The magnetization curve of a spin-(½, ½, 3/2) Heisenberg strip with three sites and two triangles per cell

Each cell n ∈ ℤ has spins aₙ, bₙ and cₙ of lengths ½, ½ and 3/2 (ħ = 1), and

H = H₀ − h Sᶻ_total, with H₀ = Σₙ [aₙ·bₙ + aₙ·cₙ + 0.25 (aₙ·aₙ₊₁ + cₙ·aₙ₊₁) + bₙ·cₙ].

Bound M, the ground state's Sᶻ per cell, for h ≥ 0.

Bounds on energies, M and h are rounded outwards (lower ones down, upper ones up). Widths come from the printed bounds.

Let e(h) be the ground-state energy per cell. At h = 1.25, the translates of

K = 0.7 a₁·b₁ + 0.3 a₂·b₂ + 0.72 a₁·c₁ + 0.28 a₂·c₂ + 0.25 a₁·a₂ + 0.82 b₁·c₁ + 0.18 b₂·c₂ + 0.25 c₁·a₂ − 0.94 aᶻ₁ − 0.31 aᶻ₂ − 1.06 bᶻ₁ − 0.19 bᶻ₂ − 1.06 cᶻ₁ − 0.19 cᶻ₂

add up to H. The lowest sectors of K begin at −2.723 for total Sᶻ = 0 (52 states), −2.93191 for 1 (46), −2.925 for 2 (32) and −2.920 for 3 (17). So e(1.25) ≥ −2.9320.

Below, L ≤ e comes in the same way from clusters of up to eight spins, with the best added operator that cancels between translates. These are separate certificates, which are not printed, and L(1.25) = −2.92445 improves on the bound from K. A matrix-product state with ⟨H₀⟩ ≤ ε and magnetization m (both rounded safely) gives e ≤ U = ε − hm, rounded up. Reversing all spins shows that M ≥ 0 for h > 0. A ground state at h is a trial state at h′, so (h′ − h)M ≤ U(h) − L(h′), and the best h′ on each side gives the last column. A cluster certificate proves M = 2.5 for h > 3.148.

h | ε | m | U | L | proved M
0 | −2.29935 | 0.5 | −2.29935 | −2.30016 | within ±0.51
0.25 | −2.29935 | 0.5 | −2.42435 | −2.42466 | 0.4967 to 0.5001
0.5 | −2.29935 | 0.5 | −2.54935 | −2.54957 | 0.4987 to 0.5002
0.75 | −2.29935 | 0.5 | −2.67435 | −2.67451 | 0.49938 to 0.50020
1 | −2.29935 | 0.5 | −2.79935 | −2.79947 | 0.49958 to 0.50040
1.25 | −2.29935 | 0.5 | −2.92435 | −2.92445 | 0.49 to 0.73
1.5 | −1.2504 | 1.2348 | −3.1026 | −3.1052 | 0.71 to 1.49
1.75 | −0.84995 | 1.5 | −3.47495 | −3.47498 | 1.479 to 1.501
2 | −0.84995 | 1.5 | −3.84995 | −3.84999 | 1.49988 to 1.50020
2.25 | −0.84995 | 1.5 | −4.22495 | −4.225 | 1.49994 to 1.50056
2.5 | −0.84995 | 1.5 | −4.59995 | −4.60009 | 1.49 to 1.80
2.75 | 0.4599 | 2 | −5.0401 | −5.0484 | 1.76 to 2.05
3 | 0.7136 | 2.0856 | −5.5432 | −5.5514 | 1.97 to 2.33
3.25 | 2 | 2.5 | −6.125 | −6.125 | 2.5

The trial energy −2.29935 − 0.5h exceeds L(0) by at most 0.00081 and L(1.25) by at most 0.0001, so 0.5 − 0.00081/h ≤ M ≤ 0.5 + 0.0001/(1.25 − h) in between. For 0.3125 ≤ h ≤ 0.9375, this keeps M within 0.4974 to 0.5004, where 1/2 is 1/5 of saturation. The trial state at h = 0 has, averaged over n, ⟨aᶻₙ⟩ = −0.213, ⟨bᶻₙ⟩ = −0.190, ⟨cᶻₙ⟩ = 0.903, ⟨aₙ·bₙ⟩ = 0.245, ⟨aₙ·cₙ⟩ = −1.225, ⟨aₙ·aₙ₊₁⟩ = 0.078, ⟨bₙ·cₙ⟩ = −1.247 and ⟨cₙ·aₙ₊₁⟩ = −0.366.

The trial energy −0.84995 − 1.5h exceeds L(1.75) by at most 0.00003 and L(2.5) by at most 0.00014, so 1.5 − 0.00003/(h − 1.75) ≤ M ≤ 1.5 + 0.00014/(2.5 − h) in between. For 1.9375 ≤ h ≤ 2.3125, this keeps M within 1.49984 to 1.50075, where 3/2 is 3/5 of saturation. The trial state at h = 1.75 has, averaged over n, ⟨aᶻₙ⟩ = −0.314, ⟨bᶻₙ⟩ = 0.413, ⟨cᶻₙ⟩ = 1.401, ⟨aₙ·bₙ⟩ = −0.459, ⟨aₙ·cₙ⟩ = −0.985, ⟨aₙ·aₙ₊₁⟩ = 0.103, ⟨bₙ·cₙ⟩ = 0.714 and ⟨cₙ·aₙ₊₁⟩ = −0.582.

At h = 0.75, the rows 0.25 and 1.25 give (−2.42466 + 2.67435)/0.5 ≤ M ≤ (−2.67435 + 2.92445)/0.5. That interval depends on the cluster (a run of sites in the order a₁, b₁, c₁, a₂, …) as follows.

best of up to three clusters of each length, by the sum of both L | L(0.25) | L(1.25) | M(0.75) | width, as a part of saturation | time
a₁…a₂ | −2.516 | −2.943 | 0.31 to 0.54 | 9.2% | 0.07 s
c₁…a₃ | −2.4277 | −2.936 | 0.493 to 0.524 | 1.2% | 0.2 s
b₁…a₃ | −2.4268 | −2.92502 | 0.4951 to 0.5014 | 0.25% | 0.4 s
a₁…a₃ | −2.4247 | −2.92449 | 0.49930 to 0.50028 | 0.039% | 1 s
first table (up to 8 spins) | −2.42466 | −2.92445 | 0.49938 to 0.50020 | 0.033% | 7 s

The rounded table can't prove an exactly flat plateau, but it limits how wide one can be. A state of magnetization M has ⟨H₀⟩ ≥ L + hM for every row of the first table. To be a ground state it must lie at or below every trial energy, which is possible only between the fields listed here for chosen values of M.

M | ⟨H₀⟩ ≥ | lowest h | highest h
1/2 | −2.29945 | 0 | (−1.2504 + 2.29945)/(1.2348 − 0.5) ≤ 1.43
3/2 | −0.84998 | (−0.84998 + 1.2504)/(1.5 − 1.2348) ≥ 1.50 | (0.4599 + 0.84998)/(2 − 1.5) ≤ 2.62